Testing the textbook uncertainty estimate for a three-term power-law potential on the half-line

(a) A particle on the half-line x > 0, with ψ(0) = 0, has H = −d²/dx² + V with V = 9x² − x/4 − 16/x (ħ²/2m = 1). E₀ is its lowest energy. The kinetic energy here is at least (9/4)/⟨x²⟩. Let C be the minimum over s > 0 of F = 9/(4s²) + V(s). Prove or refute the claim E₀ ≥ C.
(b) As in (a), with V = 9x² − 4x − 16/x.

Bounds are rounded outwards (lower ones down, upper ones up). Gaps and percentages come from the rounded numbers as printed.

(a) Writing ψ = xf(x) makes f a radial function in 3 dimensions, with ∇²f = f″ + 2f′/x and weight x².

Jensen's inequality would settle it if V were convex in x², but −16/x is concave in it. Here F = 9s² − s/4 − 16/s + 9/(4s²), and
  s²(F + 223/8) = 9s⁴ − s³/4 + 223s²/8 − 16s + 9/4 = (s − 1/4)²(9s² + 17s/4 + 501/128) + (3267/128)(s − 37/132)² ≥ 0
while F(1/4) = 9/16 − 1/16 − 64 + 36 = −55/2 = −27.5. So C is at most that, and at least −223/8 = −27.875.

The state f = e^(−ax) has ⟨xⁿ⁺¹⟩/⟨xⁿ⟩ = (n + 3)/(2a), and kinetic energy a². So ⟨H⟩ = a² + 27/a² − 3/(8a) − 16a, which has a minimum near a = 8.05, and a = 8 gives E₀ ≤ 64 + 27/64 − 3/64 − 128 = −509/8 = −63.625. That is less than C, so the claim is false.

A valid lower bound. For real W(x), integrating ‖f′ + Wf‖² by parts gives H = A†A + U, with A = d/dx + W and U = V + div W − W², where div W = W′ + 2W/x (it is enough to treat f that vanish near x = 0). As A†A ≥ 0, E₀ ≥ inf U, and a number lies under U if the difference can be written with no negative term. With W = bx + a, U = (9 − b²)x² − (2ab + 1/4)x + 3b − a² + (2a − 16)/x, and inf U is largest near a = 8.00 and b = 0.193. For W = x/6 + 8,
  div W = 1/2 + 16/x and W² = x²/36 + 8x/3 + 64
  U = 323x²/36 − 35x/12 − 127/2
  U + 5099/80 = 323x²/36 − 35x/12 + 19/80 = (323/36)(x − 105/646)² + 3/6460 ≥ 0
so E₀ ≥ −5099/80 > −63.738.

So −63.738 ≤ E₀ ≤ −63.625, a gap of 0.17% of the kinetic energy (64.8). Numerically (uncertified) E₀ ≈ −63.6293. On the same scale the lower bound misses it by 0.17%, and the upper by 0.0066%. C ≈ −27.8179 lies above the numerical E₀ by 55% of that scale.

(b) Jensen's inequality would settle it if V were convex in x², but −16/x is concave in it. Here F = 9s² − 4s − 16/s + 9/(4s²), and
  s²(F + 231/8) = 9s⁴ − 4s³ + 231s²/8 − 16s + 9/4 = (s − 1/4)²(9s² + s/2 + 9/16) + 28(s − 9/32)² ≥ 0
while F(1/4) = 9/16 − 1 − 64 + 36 = −455/16 = −28.4375. So C is at most that, and at least −231/8 = −28.875.

The state f = e^(−ax) has ⟨xⁿ⁺¹⟩/⟨xⁿ⟩ = (n + 3)/(2a), and kinetic energy a². So ⟨H⟩ = a² + 27/a² − 6/a − 16a, which has a minimum near a = 8.01, and a = 8 gives E₀ ≤ 64 + 27/64 − 3/4 − 128 = −4117/64 < −64.3281. That is less than C, so the claim is false.

A valid lower bound. With W = a, U = 9x² − 4x − a² + (2a − 16)/x, and inf U is largest near a = 8.00. For W = 8,
  div W = 16/x and W² = 64
  U = 9x² − 4x − 64
  U + 580/9 = 9x² − 4x + 4/9 = 9(x − 2/9)² ≥ 0
so E₀ ≥ −580/9 > −64.4445.

So −64.4445 ≤ E₀ ≤ −64.3281, a gap of 0.18% of the kinetic energy (64.1). Numerically (uncertified) E₀ ≈ −64.32860. On the same scale the lower bound misses it by 0.18%, and the upper by 0.00078%. C ≈ −28.85829 lies above the numerical E₀ by 55% of that scale.